Jaynes–Cummings–Hubbard model on the fluorite lattice at filling 1

Each site of the infinite fluorite lattice (fcc A sites, bonded to B sites in all the tetrahedral holes) holds any number of photons a, and one two-level atom with lowering operator σ, so that n = a†a + σ†σ counts excitations. An A site (1/3 of all) has 8 neighbours, and a B site has 4 neighbours.
H = −Σ_⟨ij⟩ K_ij + Σ u_i, with K_ij = a_i†a_j + h.c. and u = −40(a†σ + σ†a).
Bound e, the lowest energy per site at mean density ⟨n⟩ = 1.

Bounds and percentage ranges are rounded outwards (lower ends down, upper ends up). Gaps and other percentages come from the printed numbers.

Anderson's bound writes H as a sum of overlapping cluster Hamiltonians h, each at least its lowest level. A chemical potential handles the density: replacing u by v = u + 30n shifts e by 30. Each h conserves N = Σ n, so small N can be diagonalized (levels at or near the minimum are rounded down, to certified floors). For the tail of large N, h is bounded by a sum of one-site floors, since ±K_ij ≤ n_i + n_j, and a tangent to the lower polariton, −40√n, gives u ≥ −30 − (40/3)n.
A bond, from A to B, has h = −K₁₂ + (1/8)v₁ + ¼v₂. For N = 0…7 the lowest levels are 0, −2.697, −4.0671, −3.129, −1.73, −0.054, 1.813, 3.822. For whole n the floor is (13/12)n − 3.75 ≥ n − 3.75 on A and (19/6)n − 7.5 ≥ n − 7.5 on B, so h ≥ N − 11.25, which is at least −3.25 from N = 8 on. So e ≥ −30 + 8/3 × (−4.0671) ≥ −40.846.

Trial states bound e from above. The best Gutzwiller product of one-site states that was found has n = 1. On-site energy −40 and hopping 0 give e ≤ −40.000. Products of clusters of 2 and 1 sites, holding 1/8 of the bonds, give −40.020. Those of 4 sites, holding 5/16 of the bonds, give −40.052. A pair gas starts from n = 1 everywhere, each site in its lowest state, with energy −40. Exciting a bond to the normalized first-order correction to its two sites costs Δ = 400/17, with matrix element τ = 1.213. Let ψ be the square root of a distribution that excites disjoint bonds with weight y² each, y = 0.05. As ψ ≥ 0 and no off-diagonal element of H is positive, other hops can be dropped, and a bond that is excited with probability w adds at most w(Δ − 2τ/y). The monomer–dimer recursion gives w ≥ 0.002433. With 8/3 bonds per site that adds at most −0.162, so e ≤ −40.162.

In the table, a cluster's bonds first have equal weights within a class, each with its share of its ends. Then each u, n and bond gets its own weight. The chemical potential is optimized for every entry. Sectors up to the listed N are certified one by one, on symmetric states, which hold the lowest level by Perron–Frobenius. An asterisk means that the tail's floor is reached, so a higher N could do better. Gaps from the reweighted bounds to −40.162 are relative to T = 0.315, the size of the retained hopping energy in the pair gas.
clusters | sites | N ≤ | states in the largest sector | e ≥ (equal) | e ≥ (reweighted) | gap | seconds
bonds | 2 | 18 | 72 | −40.845 | −40.845 | 217% | 0.1
pairs of adjacent bonds | 3, 3 | 26 | 1379 | −40.614 | −40.548* | 123% | 4
4-rings | 4 | 16 | 3017 | −40.483 | −40.483 | 102% | 0.6

At the optimum the 4-site cluster has N = 4. Thus −40.483 ≤ e ≤ −40.162, and the Gutzwiller bound is too high by 51% to 154% of T.

With the hopping scaled by s, using reweighted 4-rings:
s | e ≥ | Gutzwiller e ≤
1/4 | −40.028 | −40.000
1/2 | −40.114 | −40.000
3/4 | −40.263 | −40.000
5/4 | −40.782 | −40.038
3/2 | −41.167 | −40.304
2 | −42.201 (limited by the tail) | −41.314
As e is concave in s, the true hopping energy at s = 1 is at least (−41.167 + 40.162)/0.5 = −2.01 and at most (−40.162 + 40.028)/0.75 < −0.178.